Free energy of edge covers on the square lattice

Each edge of the infinite square lattice is empty (0) or carries a bond (1). A vertex has Boltzmann weight 3 with one bond; 2 with two bonds in line, two bonds at a right angle or four bonds; 1 with three bonds; and is otherwise forbidden. Bound κ = lim Z^(1/N), where Z sums these weights on a rectangle of N vertices, with the outgoing edges free. The free energy per vertex is −kT ln κ.

Bounds are rounded outwards (lower ones down, upper ones up), and the gaps between them come from the printed numbers.

Let λₙ and μₙ be the growth factors of Z per row on an open strip and on a cylinder, with rows of n vertices. Building Z column by column instead uses a matrix S that is symmetric, because the weights are mirror symmetric. Rayleigh's principle for S, with half of a strip as trial vector, gives κ^(n−m) ≥ λₙ/λₘ for even m < n, and tr Sⁿ gives κⁿ ≤ μₙ for even n (Calkin–Wilf).

Each growth factor is the top eigenvalue of a transfer matrix T, in which a row stands for the n edges that lead to the next. Rows equivalent under spatial symmetry form one class. Entry (i, j) sums the weights of all rows of class j that can follow one of class i. Rows that are forbidden, or that nothing can follow, are left out.

With no vertices a row is one free edge, so λ₀ = 2.
Strip of 1, on 0, 1: T = [8 8; 8 6], so λ₁ = 7 + √65 ≈ 15.062.
Strip of 2, on 00, 01, 11: T = [34 60 34; 30 58 24; 34 48 18] has the characteristic factor x³ − 110x² − 480x + 5200, so λ₂ ≈ 113.82.
Cylinder of 2, joined both ways round, on 00, 01, 11: T = [22 28 18; 14 28 12; 18 24 10] has the characteristic factor x³ − 60x² + 112x + 1072, so μ₂ ≈ 57.739.
Strip of 3, on 000, 001, 010, 011, 101, 111: T = [140 264 112 256 108 144; 132 210 128 234 90 102; 112 256 98 188 144 98; 128 234 94 170 102 72; 108 180 144 204 72 72; 144 204 98 144 72 54] maps (57, 50, 50, 45, 44, 41) to (48956, 43096, 42898, 38786, 37656, 35170), so 37656/44 ≤ λ₃ ≤ 43096/50. Numerically, λ₃ ≈ 859.83.
Cylinder of 3, on 000, 001, 011, 111: T = [62 192 174 76; 64 172 164 52; 58 164 138 36; 76 156 108 28] maps (20, 18, 16, 15) to (8620, 7780, 6860, 6476), so 6860/16 ≤ μ₃ ≤ 7780/18. Numerically, μ₃ ≈ 430.85.
Strip of 4, on 0000, 0001, 0010, 0011, 0101, 0110, 0111, 1001, 1011, 1111: T = [586 1068 988 1124 804 482 1084 522 924 610; 534 942 964 858 798 542 994 396 708 432; 494 964 894 946 914 352 768 462 958 416; 562 858 946 916 732 368 686 324 702 306; 402 798 914 732 904 400 698 384 714 294; 482 1084 704 736 800 290 572 610 832 290; 542 994 768 686 698 286 506 432 600 216; 522 792 924 648 768 610 864 306 540 306; 462 708 958 702 714 416 600 270 522 216; 610 864 832 612 588 290 432 306 432 162] maps (49, 43, 43, 39, 38, 39, 35, 38, 34, 32) to (319020, 280782, 279774, 252984, 244520, 251684, 228194, 247632, 220930, 206960), so 244520/38 ≤ λ₄ ≤ 280782/43. Numerically, λ₄ ≈ 6495.8.
Cylinder of 4, on 0000, 0001, 0011, 0101, 0111, 1111: T = [322 1016 1112 356 984 322; 254 936 884 422 860 220; 278 884 812 372 708 154; 178 844 744 476 716 150; 246 860 708 358 564 108; 322 880 616 300 432 82] maps (24, 21, 19, 18, 17, 16) to (78480, 68284, 61860, 59272, 55176, 51968), so 55176/17 ≤ μ₄ ≤ 59272/18. Numerically, μ₄ ≈ 3257.8.

Each eigenvalue lies between a Rayleigh quotient and the largest ratio (Tv)ᵢ/vᵢ of a positive vector (Collatz–Wielandt), and what follows uses those enclosures unrounded, or the exact values. The table takes the best m, and gives the least gap so far in ln κ over the estimated entropy, Δ ≈ 1.23 per vertex.
n | m | κ ≥ | κ ≤ | gap/Δ | time
1 | 0 | 7.5311 | – | – | <0.01 s
2 | 0 | 7.5437 | 7.5986 | 0.59% | <0.01 s
3 | 2 | 7.5545 | – | 0.47% | <0.01 s
4 | 2 | 7.55467 | 7.55492 | 0.0027% | <0.01 s
5 | 4 | 7.55474 | – | 0.0019% | <0.01 s
6 | 4 | 7.5547412 | 7.5547429 | 1.8×10⁻⁵% | <0.01 s
7 | 6 | 7.5547417 | – | 1.3×10⁻⁵% | <0.01 s
8 | 6 | 7.554741755 | 7.554741768 | 1.4×10⁻⁷% | <0.01 s

Parity matters here: λ₂/λ₁ = 7.5564 exceeds κ and μ₃^(1/3) = 7.5528 is below κ.

Altogether 2.0221754131 ≤ ln κ ≤ 2.0221754149. With all weights raised to the powers 1 ∓ 0.0001, μ₈ gives κ ≤ 7.554145661 and κ ≤ 7.555337934. As ln κ is convex in that power, chords to κ ≥ 7.554741755 bound its slope, the mean log weight per vertex: 0.789064 ≤ ⟨ln w⟩ ≤ 0.789115. So the entropy has 1.233060 ≤ ln κ − ⟨ln w⟩ ≤ 1.233112.